Spectral gap of a quantum graph with eight vertices and 15 wires

The wires are AB, AD, BG, CF, DE, DF, EH of length 1; AE, AH, BC, BD, CE, EG, FH, GH of length 2. The Hamiltonian is −d²/dx², with ψ continuous and outgoing slopes that add up to zero at each vertex, so λ₁ = 0. Bound the gap λ₂. Which wire's length matters most?

Bounds are rounded outwards (lower ones down, upper ones up). Percentages and ratios come from the printed bounds.

No single cut disconnects the graph, so rearrangement compares it with a ring of the same length 23: λ₂ ≥ 4π²/529 ≥ 0.0746.

From above, take ψ linear on each wire, with A = −2, B = −1, C = 11, D = 2, E = −1, F = 8, G = −8, H = −4.

wire | ℓ | ∫ψ′² | ∫ψ | ∫ψ²
AB | 1 | 1 | −3/2 | 7/3
AD | 1 | 16 | 0 | 4/3
AE | 2 | 1/2 | −3 | 14/3
AH | 2 | 2 | −6 | 56/3
BC | 2 | 72 | 10 | 74
BD | 2 | 9/2 | 1 | 2
BG | 1 | 49 | −9/2 | 73/3
CE | 2 | 72 | 10 | 74
CF | 1 | 9 | 19/2 | 91
DE | 1 | 9 | 1/2 | 1
DF | 1 | 36 | 5 | 28
EG | 2 | 49/2 | −9 | 146/3
EH | 1 | 9 | −5/2 | 7
FH | 2 | 72 | 4 | 32
GH | 2 | 8 | −12 | 224/3
all | 23 | 769/2 | 3/2 | 1451/3

With its mean removed, λ₂ ≤ (769/2)/(1451/3 − (3/2)²/23) = 106122/133465 ≤ 0.7952.

On all such functions, ∫ψ′² − 0.78∫ψ² has the diagonal (1.44, 1.44, 0.7, 2.2, 1.42, 1.46, 0.7, 0.68) and the off-diagonals −1.13 for ℓ = 1 and −0.76 for ℓ = 2. Of its pivots 1.44, 0.553, −0.344, 11.3, 3.43, 1.13, 0.257, 0.272, one is negative, so these functions' gap exceeds 0.78. The rest of a general ψ vanishes at the vertices, adds its energy without a cross term, and costs at least π²/4. By Cauchy–Schwarz, 1/λ₂ ≤ 1/0.78 + 4/π², so λ₂ ≥ 0.5926. Dividing the wires into equal elements, the same two arguments give:

length | nodes | lower | upper | width/upper | time
1 | 16 | 0.660 | 0.708 | 6.8% | 1 ms
1/2 | 39 | 0.667 | 0.680 | 1.9% | 2 ms
1/4 | 85 | 0.6692 | 0.6722 | 0.45% | 5 ms
1/8 | 177 | 0.66964 | 0.67036 | 0.11% | 20 ms

On a wire of length ℓ, a solution of energy k² is fixed by its end values, which allows an exact count. The number of levels below k² is Σ⌊kℓ/π⌋ plus the number of negative Gaussian pivots of the vertex matrix with diagonal Σ cot kℓ and off-diagonals −1/sin kℓ.

Here every kℓ is below π, so only the pivots count.

k | pivots, A to H | count
0.81839 | 1.74, 0.662, −0.714, 9.03, 4.08, 1.39, 0.314, 0.00034 | 1
0.8184 | 1.74, 0.662, −0.714, 9.03, 4.08, 1.39, 0.314, −0.00018 | 2

The count alone gives 0.669762 ≤ λ₂ ≤ 0.669779, and its lower bound is 9.0 times the first one.

Shortening a wire cannot lower λ₂. Here each in turn loses a length of 1/2.

wire | trial ψ at its vertices | new λ₂ ≥ | new λ₂ ≤ | change of midpoint
BC | −1, 11 | 0.72425 | 0.72426 | +8.1%
CE | 11, −1 | 0.72588 | 0.72589 | +8.4%
FH | 8, −4 | 0.70842 | 0.70843 | +5.8%
BG | −1, −8 | 0.71483 | 0.71484 | +6.7%
EG | −1, −8 | 0.69089 | 0.69090 | +3.2%
DF | 2, 8 | 0.69377 | 0.69378 | +3.6%
AD | −2, 2 | 0.68241 | 0.68242 | +1.9%
GH | −8, −4 | 0.70294 | 0.70296 | +5.0%
BD | −1, 2 | 0.67181 | 0.67182 | +0.31%
CF | 11, 8 | 0.72429 | 0.72430 | +8.1%
DE | 2, −1 | 0.67896 | 0.67897 | +1.4%
EH | −1, −4 | 0.68346 | 0.68347 | +2.0%
AH | −2, −4 | 0.68127 | 0.68128 | +1.7%
AB | −2, −1 | 0.67276 | 0.67277 | +0.45%
AE | −2, −1 | 0.67155 | 0.67156 | +0.27%

Among these, the largest rise is 8.4%, for CE.